Moment hierarchy for the mixed-spin (1, 3/2) Heisenberg model on a partly bond-decorated hexagonal close-packed lattice, J = (1, 0.6)

Spins 1 (A sites) and 3/2 (B sites) sit on the infinite hexagonal close-packed lattice with an extra site on each bond of one kind. Its 3D cell has eight sites (A1, A2, B1 to B6), and B1(0,−1,0) is B1 shifted by (0,−1,0) cells. Each cell's 18 bonds form two symmetry classes:
class 1, J₁ = 1: A1–B1, A1–B1(0,−1,0), A1–B3, A1–B3(1,0,0), A1–B5, A1–B5(1,1,0), A2–B2, A2–B2(1,1,0), A2–B4, A2–B4(0,−1,0), A2–B6, A2–B6(1,0,0) (making sheets)
class 2, J₂ = 0.6: A1–A2, A1–A2(−1,0,0), A1–A2(0,1,0), A1–A2(0,0,−1), A1–A2(−1,0,−1), A1–A2(0,1,−1) (original bonds, making a connected net)
H = Σ J Sᵢ·Sⱼ counts each bond once, with ħ = 1. Bound the ground-state energy per site, e.

Bounds and proved ranges are rounded outwards (lower ends down, upper ends up), and a tiny safety margin can shift even round values. Gaps and percentages come from the printed numbers.

Let c₁, c₂ be the means of ⟨S·S⟩ over each class. Then e = 1.5 c₁ + 0.45 c₂. Squares give a first bound. Their four-spin terms cancel by S×S = iS, and an unbonded pair is given its extreme S·S.
Let S be A1's spin, and L₁ the sum over B1, B1(0,−1,0), B3, B3(1,0,0), B5, B5(1,1,0) and L₂ the sum over A2, A2(−1,0,0), A2(0,1,0), A2(0,0,−1), A2(−1,0,−1), A2(0,1,−1). For U = −11.64 S − L₁ − 0.29 L₂ + iS×(L₁ + 0.29 L₂) and V = 11.64 + S·(L₁ + 0.29 L₂),
  0 ≤ U†·U + V² = 406.4688 + 66.84 S·L₁ + 20.0013 S·L₂ + 3L₁² + 1.74 L₁·L₂ + 0.2523 L₂².
On average S·L₁ = 6c₁, S·L₂ = 6c₂, L₁² ≤ 90, L₁·L₂ ≤ 54 and L₂² ≤ 42, so 401.04 c₁ + 120.0078 c₂ ≥ −781.0254.
Multiplying by 0.00374 gives e ≥ −2.92104 + R, with the remainder R = 0.00012 c₁ + 0.00118 c₂ (rounded away from zero). Since c₁ ≥ −5/2 and c₂ ≥ −2, R ≥ −0.00266. So e ≥ −2.9237.

Any state bounds e from above. These repeat a unit along the given cell vectors, perhaps with commuting or disjoint gates on top, so that interval arithmetic can evaluate them on the infinite lattice.
optimized unit | repeated by | e ≤
eight unentangled spins | (1,0,0) (0,1,0) (0,0,1) | −2.7 + 10⁻⁶
eight spins with 18 commuting gates exp(−iθSᶻSᶻ), one a bond, in local axes | (1,0,0) (0,1,0) (0,0,1) | −2.8716
two 8-site clusters | (1,2,0) (1,1,−1) (1,0,0) | −2.7970
two 8-site clusters joined by four 2-site gates | (1,2,0) (1,1,−1) (1,0,0) | −2.8256

The matrix ⟨P†Q⟩ over any list of operators is positive semidefinite in every state. A ground state averaged over symmetries keeps its energy, so entries can be equated under translations and 24 point operations, and many vanish or coincide by spin symmetries and time reversal. Optimizing over the remaining entries, or moments, is a semidefinite program, whose dual certificate is verified in interval arithmetic. Lists are centred on A1 and B1, with 1 included, and reach is the sum of an operator's sites' distances from the centre, in bonds. For example, with A1, B1, A2 as sites 0 to 2, the matrix's real part, summed over components, includes
P \ Q | S₀ | S₁ | S₂ | iS₀×S₁ | iS₀×S₂
S₀ | 2 | c₁ | c₂ | −c₁ | −c₂
S₁ | c₁ | 15/4 | ⟨S₁·S₂⟩ | c₁ | 0
S₂ | c₂ | ⟨S₁·S₂⟩ | 2 | 0 | c₂
iS₀×S₁ | −c₁ | c₁ | 0 | 15/2 − c₁ − ⟨(S₀·S₁)²⟩ | 2⟨S₁·S₂⟩ − Re⟨(S₀·S₁)(S₀·S₂)⟩
iS₀×S₂ | −c₂ | 0 | c₂ | 2⟨S₁·S₂⟩ − Re⟨(S₀·S₁)(S₀·S₂)⟩ | 4 − c₂ − ⟨(S₀·S₂)²⟩

rung | operators added (how many at each centre) | moments | e ≥ | relative gap to −2.8716 | uncertified c₁, c₂ | seconds
1 | Sᵢ to reach 1 (13+3) | 12 | −5.0080 | 74% | −2.74, −2.00 | <0.1
2 | Sᵢ to reach 2 (63+23) | 83 | −5.0080 | 74% | −2.74, −2.00 | <0.1
3 | Sᵢ·Sⱼ on bonds to reach 1 (12+2) | 96 | −5.0080 | 74% | −2.74, −2.00 | <0.1
4 | Sᵢ×Sⱼ on bonds to reach 1 (12+2) | 96 | −3.0903 | 7.6% | −1.76, −1.00 | 0.1
5 | rank-2 SᵢSⱼ on bonds to reach 1 (12+2) | 96 | −3.0903 | 7.6% | −1.76, −1.00 | 0.1
6 | products of spins two steps apart to reach 2 (348+63) | 1359 | −2.8979 | 0.92% | −1.65, −0.95 | 3
7 | Sᵢ to reach 3 (189+97); Sᵢ·Sⱼ on bonds to reach 3 (84+24); Sᵢ×Sⱼ on bonds to reach 3 (84+24) | 3592 | −2.8878 | 0.56% | −1.64, −0.95 | 35
Rank 2 is the symmetric traceless part of the tensor product, and pairs two steps apart get all three products. Three-spin products live on connected triples, as Sᵢ(Sⱼ·Sₖ) and Sᵢ·(Sⱼ×Sₖ). The levels of a six-arm star require 6c₁ ≥ −10, but rungs 1, 2, 3, 4 and 5 have −16.44, −16.44, −16.44, −10.56 and −10.56. Rung 6 has −9.90.

Starting from rung 6's −2.8979, each group of operators is either dropped or extended by one shell, and the extensions' gains were used to choose rung 7:
operators | e ≥ if dropped | next reach (how many) | moments | e ≥ if extended
Sᵢ | −3.8976 | 3 (189+97) | 1539 | −2.8878
Sᵢ·Sⱼ on bonds | −3.0643 | 3 (84+24) | 2075 | −2.8979
Sᵢ×Sⱼ on bonds | −3.0643 | 3 (84+24) | 2762 | −2.8898
rank-2 SᵢSⱼ on bonds | −2.8979 | not run | – | –
products of spins two steps apart | −3.0903 | not run | – | –
three-spin products | absent | 2 (264+4) | 1832 | −2.8967
Dropping Sᵢ costs most, 0.9997 or 3801% of that rung's gap. Of the extensions that were run, that of Sᵢ gains most, 0.0101 or 38% of that rung's gap. Adding Sᵢ×Sⱼ on bonds gained 1.9177 at first, but only 0.1664 of that is lost by dropping them now.

Rung 7 raises the −2.9237 worked out above to −2.8878, with a separate certificate that isn't printed. So −2.8878 ≤ e ≤ −2.8716, which is 0.1716 to 0.1878 below the unentangled state's −2.7. Quantum Monte Carlo on 1152 sites at temperature 1/20 gives an uncertified −2.8796 ± 0.0007. Minimizing and maximizing a mean under rung 6 and e ≤ −2.8716 bounds it too.
symmetry-averaged mean | rung 7, uncertified | best trial state | proved range
c₁ | −1.640 | −1.629 | −1.664 to −1.603
c₂ | −0.949 | −0.950 | −1.036 to −0.837
S·S on A1–B4 (2 steps) | 1.429 | not run | 1.292 to 1.490
S·S on A1–A1(1,0,0) (2 steps) | 0.915 | not run | ≥ 0.803
S·S on A1–B1(1,0,0) (3 steps) | −1.414 | not run | −1.812 to −1.058
S·S on A1–B5(1,0,0) (3 steps) | −1.416 | not run | −1.863 to −1.038

At other values of J₂, rung 6 and a state with commuting gates, its repeating unit and angles chosen afresh for each row, give these bounds, beside the rung's uncertified means:
J₂ | e ≥ | e ≤ | relative gap | c₁ | c₂ | S·S on A1–B4
0 | −2.5001 | −2.4637 | 1.5% | −1.67 | 0.12 | −0.20
0.2 | −2.6217 | −2.5945 | 1.0% | −1.66 | −0.88 | 1.39
0.4 | −2.7569 | −2.7309 | 0.95% | −1.65 | −0.92 | 1.42
0.8 | −3.0429 | −3.0157 | 0.90% | −1.64 | −0.98 | 1.45
1 | −3.1911 | −3.1626 | 0.90% | −1.63 | −1.00 | 1.46
1.4 | −3.4943 | −3.4626 | 0.92% | −1.61 | −1.02 | 1.47